3 to 6 fermions held together by springs and a Gaussian core in one dimension

N identical fermions move in the one-dimensional continuum at zero total momentum, with H = Σpᵢ²/2m + Σv(rᵢⱼ) over all pairs and v(r) = r² + 2 exp(−(r/0.5)²). Units are ħ = m = 1. All have the same spin. Bound the bottom E of the spectrum for N = 3, 4 and 6.

Bounds are rounded outwards (lower ones down, upper ones up), with each boson energy in the summary rounded up. Gaps come from the printed numbers.

Pairs. At zero total momentum H is the sum over pairs of ap² + v with a = 2/N (Hall–Post), so an even pair is above that operator's lowest even level, and an odd pair above its lowest odd one. Here every pair is odd.
Stars. H is also half the sum, over each choice of a central particle, of the others moving independently around it in ap² + v with a = 1/(N − 1) (Lévy-Leblond). They must fill its levels by Pauli's rule. Let Fₙ be the sum of the lowest n, and F′ₙ the same for particles that must vanish at the centre, which see each odd level twice. A spin state with n particles then contributes [(N − n)Fₙ + nF′ₙ₋₁]/2.
Upper bounds come from determinants of oscillator orbitals, the lowest being exp(−r²/2s). With Q quanta, their internal kinetic energy is (Q + (1/2)(N − 1))/2s, and their potential energy is a sum of Talmi integrals Iₖ, the means of v in the densities r²ᵏ exp(−r²/2s). As v is convex in r², any tangent α + λr² lies below it, and that solvable problem bounds E from the same side (envelope theory).

N = 3. At a = 2/3 the even and odd levels are at least 1.663 and 2.654. So E ≥ 3 × 2.654 ≥ 7.962. At a = 1/2 the lowest states are at or above 1.584, 2.357 and 3.950, so E ≥ 1.5 F′₂ = 1.5 × 4.714 ≥ 7.071. The determinant has Q = 3 and ⟨H⟩ = 2/s + (27/8)I₁ − (9/4)I₂ + (15/8)I₃. At s = 0.437, I₀, I₁, … ≈ 1.3802, 1.5208, 2.2317, 3.0694, so ⟨H⟩ ≈ 4.577 + 5.867 and E ≤ 10.444. The tangent at r = 1.28 has α ≈ 0.02153 and λ ≈ 0.9886, so E ≥ 3α + 4√(6λ) ≥ 9.806.

N = 4. At a = 1/2 the even and odd levels are at least 1.584 and 2.357. So E ≥ 6 × 2.357 ≥ 14.14. At a = 1/3 the lowest states are at or above 1.491, 2.016, 3.341 and 4.306, so E ≥ 2 F′₃ = 2 × 8.338 ≥ 16.67. The determinant has Q = 6 and ⟨H⟩ = 3.75/s + (475/64)I₁ − (159/16)I₂ + (465/32)I₃ − (175/16)I₄ + (315/64)I₅. At s = 0.377, I₀, I₁, … ≈ 1.3750, 1.3795, 1.9469, 2.6544, 3.3968, 4.1480, so ⟨H⟩ ≈ 9.95 + 12.73 and E ≤ 22.68. The tangent at r = 1.33 has α ≈ 0.01366 and λ ≈ 0.9932, so E ≥ 6α + 7.5√(8λ) ≥ 21.22.

N = 6. At a = 1/3 the even and odd levels are at least 1.491 and 2.016. So E ≥ 15 × 2.016 ≥ 30.24. At a = 1/5 the lowest states are at or above 1.396, 1.692, 2.753, 3.443, 4.348 and 5.183, so E ≥ 3 F′₅ = 3 × 15.453 ≥ 46.35. The determinant has Q = 15 and ⟨H⟩ = 8.75/s + ⟨V⟩. At s = 0.305, ⟨H⟩ ≈ 28.689 + 36.043 and E ≤ 64.74. The tangent at r = 1.42 has α ≈ 0.005696 and λ ≈ 0.9975, so E ≥ 15α + 17.5√(12λ) ≥ 60.63.

Summary. The first bound puts every pair in the even level. The gap is between the best lower bound and the upper one, relative to the trial state's kinetic energy.
N | no Pauli rule | parity | stars | envelope | upper bound | gap
3 | 4.989 | 7.962 | 7.071 | 9.806 | 10.444 | 14% (envelope)
4 | 9.50 | 14.14 | 16.67 | 21.22 | 22.68 | 15% (envelope)
6 | 22.36 | 30.24 | 46.35 | 60.63 | 64.74 | 14% (envelope)
Subtracting the energy of a Gaussian state of as many bosons proves that antisymmetry costs at least 9.806 − 5.124 = 4.682 for N = 3, 21.22 − 9.83 = 11.39 for N = 4 and 60.63 − 23.42 = 37.21 for N = 6.